Classical Heisenberg spins on the square-kagome lattice, with J₁, J₂, J₄, J₅ and J₆

The infinite square-kagome lattice has sites (−1,−1), (1,−1), (−1,1), (1,1) of type A and (3,0), (0,3) of type B, repeated with periods (6,0) and (0,6), with metric R² = x² + y². Each site has a classical unit vector S in three dimensions, and H = Σ J Sᵢ·Sⱼ, counting each pair once, with couplings labelled by symmetry class.

class | R² | example | pairs per site
1 | 4 | (−1,1) to (1,1), A–A | 2/3
2 | 5 | (1,1) to (3,0), A–B | 4/3
4 | 16 | (1,1) to (5,1), A–A | 2/3
5 | 17 | (1,1) to (−3,0), A–B | 4/3
6 | 18 | (3,0) to (0,3), B–B | 2/3

Bound the ground-state energy per site, E₀, for (J₁, J₂, J₄, J₅, J₆) = (−10, −7, −3, −2, 3), (−10, −5, 1, 1, 2), (3, 3, 1, 1, 1) and (−10, −2, 1, 4, 2).

Decimal bounds are rounded outwards (lower ones down, upper ones up). Gaps come from the printed bounds.

The Luttinger–Tisza method relaxes |S| = 1 on every site to ⟨|S|²⟩ = 1 on average. The energy is then a quadratic form in Fourier modes, so E₀ ≥ min λ(k), where λ is the lowest eigenvalue of Λ = ½ Σ J e^(ik·r), summed over the separations r from one sublattice to another. Here k·r = ux + vy, and the sublattices are those of (1,1), (1,−1), (−1,1), (−1,−1), (0,3) and (3,0). The nonzero upper entries are
Λ₁₂ = Λ₃₄ = (1/2)J₁ e^(−2iv) + (1/2)J₄ e^(4iv)
Λ₁₃ = Λ₂₄ = (1/2)J₁ e^(−2iu) + (1/2)J₄ e^(4iu)
Λ₁₅ = (1/2)J₂ e^(i(−u+2v)) + (1/2)J₅ e^(i(−u−4v))
Λ₁₆ = (1/2)J₂ e^(i(2u−v)) + (1/2)J₅ e^(i(−4u−v))
Λ₂₅ = (1/2)J₂ e^(i(−u−2v)) + (1/2)J₅ e^(i(−u+4v))
Λ₂₆ = (1/2)J₂ e^(i(2u+v)) + (1/2)J₅ e^(i(−4u+v))
Λ₃₅ = (1/2)J₂ e^(i(u+2v)) + (1/2)J₅ e^(i(u−4v))
Λ₃₆ = (1/2)J₂ e^(i(−2u−v)) + (1/2)J₅ e^(i(4u−v))
Λ₄₅ = (1/2)J₂ e^(i(u−2v)) + (1/2)J₅ e^(i(u+4v))
Λ₄₆ = (1/2)J₂ e^(i(−2u+v)) + (1/2)J₅ e^(i(4u+v))
Λ₅₆ = 2J₆ cos 3u cos 3v

Symmetric points of the zone, with some exact eigenvalues, are:
k₁ = (0°, 0°): −2J₆, −J₁ − J₄, 0 (×2), and two more
k₂ = (30°, 0°): −J₄, −J₁, and four more
k₃ = (30°, 30°): J₂ − J₅ (×2), J₁ − J₄, J₄ − J₁, J₅ − J₂ (×2)

For (−10, −7, −3, −2, 3), in terms of each class's mean C = ⟨Sᵢ·Sⱼ⟩, the energy per site is E = −(20/3)C₁ − (28/3)C₂ − 2C₄ − (8/3)C₅ + 2C₆ ≥ −68/3. A squared sum of the spins a, b, c, … of a cluster is never negative, and averaging it over the cluster's symmetry images constrains these means. Brackets give the classes of its pairs. Elaborate squares can do better than simple ones, but are listed only where they match the best bound from λ.
On the triangle a (−3,0), b (1,1), c (0,3) [bc in class 2; ab in 5; ac in 6], ⟨|2b − a − c|²⟩ = 6 − 4C₂ − 4C₅ + 2C₆, so L₁ = 3 − 2C₂ − 2C₅ + C₆ ≥ 0.
On the triangle a (3,0), b (−1,1), c (1,1) [bc in 1; ac in 2; ab in 5], ⟨|2c − a − b|²⟩ = 6 − 4C₁ − 4C₂ + 2C₅, so L₂ = 3 − 2C₁ − 2C₂ + C₅ ≥ 0. So E + 56/3 = 2L₁ + (4/3)L₂ + 4(1 − C₁) + (8/3)(1 − C₂) + 2(1 − C₄) ≥ 0.
In floating point, λ = −19.3824, −15.2956, −7 at the symmetric points. The least found is −19.3824, at k₁. That is weaker than the bound so far. The eigenvector at (0°, 0°) would need |S|² = (1.20, 1.20, 1.20, 1.20, 0.60, 0.60) on the sublattices.
Lyons and Kaplan fix ⟨|S|²⟩ on each type of site, so a shift of Λ’s diagonal that sums to zero costs unit spins nothing. Adding 10/3 on A and −20/3 on B lifts the least λ to −56/3, at k₁.
Collinear spins at azimuth k·r + φ on the site at r (one φ for each sublattice), with k = (0°, 0°), φ = (0°, 0°, 0°, 0°, 0°, 0°), all at polar angle 90° (as whenever none is given), have C = (1, 1, 1, 1, 1) and E = −56/3. So E₀ = −56/3. Relative to the size of the upper bound, the gaps were 21% (bonds) and 0 (squares).

For (−10, −5, 1, 1, 2), E = −(20/3)C₁ − (20/3)C₂ + (2/3)C₄ + (4/3)C₅ + (4/3)C₆ ≥ −50/3.
On (3,0), (1,1), (5,1) [ab, ac in 2; bc in 4], ⟨|b + c − 2a|²⟩ = 6 − 8C₂ + 2C₄, so L₃ = 3 − 4C₂ + C₄ ≥ 0.
On a (3,0), b (−1,1), c (1,1), d (0,3) [bc in 1; ac, bd, cd in 2; ab in 5; ad in 6], L₄ = ⟨|a + b − 2c + d|²⟩ = 7 − 4C₁ − 6C₂ + 2C₅ + 2C₆ ≥ 0. So E + 32/3 = (2/3)L₃ + (2/3)L₄ + 4(1 − C₁) ≥ 0.
Here λ = −11.1168, −11.4031, −11 at the symmetric points. The least found is −11.4031, at k₂. That is weaker than the bound so far. The eigenvector at (30°, 0°) would need |S|² in about the ratio 1 : 1 : 1 : 1 : 0.49 : 0 on the sublattices.
Adding 239/100 on A and −239/50 on B lifts the least λ to −10.4379, at k₂. A grid of N steps along each reciprocal period misses at most B(2π/N)²/8, where B sums bounds on Λ's second derivatives in those phases. With B = 6, the grid N = 8192 (refined only where needed, in interval arithmetic) has the least λ = −10.4379, and so proves E₀ ≥ −10.4380, in 0.1 s.
Coplanar spins with k = (0°, −16.9°), φ = (0°, −18°, 0°, −18°, −9°, −9°) have C = (0.981109, 0.862120, 0.538360, 0.755760, 0.633381) and E ≤ −10.0770. Coplanar spins with k = (30°, 0°), φ = (0°, 0°, 60°, 60°, 30°, 180°) and polar angles (132.7°, 132.7°, 132.7°, 132.7°, 103.6°, 180°) have C = (1, 0.77597, 0.45990, 0.77597, 0.23514) and E ≤ −10.1850. Coplanar spins, optimized in the 24-site cell with periods (12,0), (0,12) (directions not listed), have C = (1, 0.70711, 0, 0.70711, 0) and E ≤ −10.4379. So −10.4380 ≤ E₀ ≤ −10.4379. The gaps were 60% (bonds), 2.2% (squares) and 0.00096% (Lyons–Kaplan, all from the grid and rounding).

For (3, 3, 1, 1, 1), E = 2C₁ + 4C₂ + (2/3)C₄ + (4/3)C₅ + (2/3)C₆ ≥ −26/3.
On (1,−1), (3,0), (1,1) [ac in 1; ab, bc in 2], L₅ = ⟨|a + b + c|²⟩ = 3 + 2C₁ + 4C₂ ≥ 0.
On (1,−1), (−3,0), (1,1) [ac in 1; ab, bc in 5], L₆ = ⟨|a + b + c|²⟩ = 3 + 2C₁ + 4C₅ ≥ 0.
On the sites of L₄, ⟨|a + b + c + d|²⟩ = 4 + 2C₁ + 6C₂ + 2C₅ + 2C₆, so L₇ = 2 + C₁ + 3C₂ + C₅ + C₆ ≥ 0. So E + 4 = (1/2)L₅ + (1/6)L₆ + (2/3)L₇ + (2/3)(1 + C₄) ≥ 0.
Here λ = −4, −3, −2 at the symmetric points. The least found is −4, at k₁. The eigenvector at (0°, 0°) would need |S|² = (3/2, 3/2, 3/2, 3/2, 0, 0) on the sublattices.
Adding 4/7 on A and −8/7 on B lifts the least λ to −24/7, at k₁ and k₂. With B = 37/9, the grid N = 8192 has the least λ = −24/7, and so proves E₀ ≥ −3.4286, in 0.2 s.
Collinear spins with k = (0°, 0°), φ = (0°, 180°, 180°, 0°, 180°, 0°) have C = (−1, 0, −1, 0, −1) and E = −10/3. Coplanar spins with k = (0°, 30°), φ = (0°, 60°, 0°, 60°, 0°, −150°) and polar angles (11.3°, 173.5°, 173.5°, 11.3°, 0°, 147.5°) have C = (−0.95213, −0.04203, −0.97431, −0.04203, −0.84339) and E ≤ −3.3402. Noncoplanar spins, optimized in the 24-site cell with periods (12,0), (0,12) (directions not listed), have C = (−0.67345, −0.28572, −0.83672, −0.28572, 0) and E ≤ −3.4285. So −3.4286 ≤ E₀ ≤ −3.4285. The gaps were 153% (bonds), 17% (squares) and 0.0029% (Lyons–Kaplan, all from the grid and rounding).

For (−10, −2, 1, 4, 2), E = −(20/3)C₁ − (8/3)C₂ + (2/3)C₄ + (16/3)C₅ + (4/3)C₆ ≥ −50/3.
On the sites of L₂, L₈ = ⟨|a + b − c|²⟩ = 3 − 2C₁ − 2C₂ + 2C₅ ≥ 0.
On a (1,−1), b (−3,0), c (1,1), d (0,3) [ac in 1; cd in 2; ab, ad, bc in 5; bd in 6], L₉ = ⟨|2a + b − c + d|²⟩ = 7 − 4C₁ − 2C₂ + 6C₅ + 2C₆ ≥ 0. So E + 10 = (2/3)L₈ + (2/3)L₉ + (8/3)(1 − C₁) + (2/3)(1 + C₄) ≥ 0.
Here λ = −9.5887, −10.3852, −11 at the symmetric points. The least found is −11, at k₃. That is weaker than the bound so far. The eigenvector at (30°, 30°) would need |S|² = (3/2, 3/2, 3/2, 3/2, 0, 0) on the sublattices.
Adding 23/9 on A and −46/9 on B lifts the least λ to −82/9, at k₁. With B = 10, the grid N = 8192 has the least λ = −82/9, and so proves E₀ ≥ −9.1112, in 0.3 s. The eigenvector at (0°, 0°) would need |S|² = (0, 0, 0, 0, 3, 3) on the sublattices.
Coplanar spins with k = (21.8°, −21.8°), φ = (0°, −72°, 72°, 0°, 180°, 180°) have C = (0.879649, −0.175003, −0.934826, −0.607458, 0.173290) and E ≤ −9.0295. Noncoplanar spins with k = (−38.5°, 21.5°), φ = (180°, −112.2°, 127.8°, −164.4°, 7.8°, −172.2°) and polar angles (90°, 90°, 90°, 90°, 55.7°, 124.3°) have C = (0.9078, −0.1829, −0.8973, −0.4956, −0.1911) and E ≤ −9.0604. So −9.1112 ≤ E₀ ≤ −9.0604. The gaps were 84% (bonds), 10% (squares) and 0.56% (Lyons–Kaplan).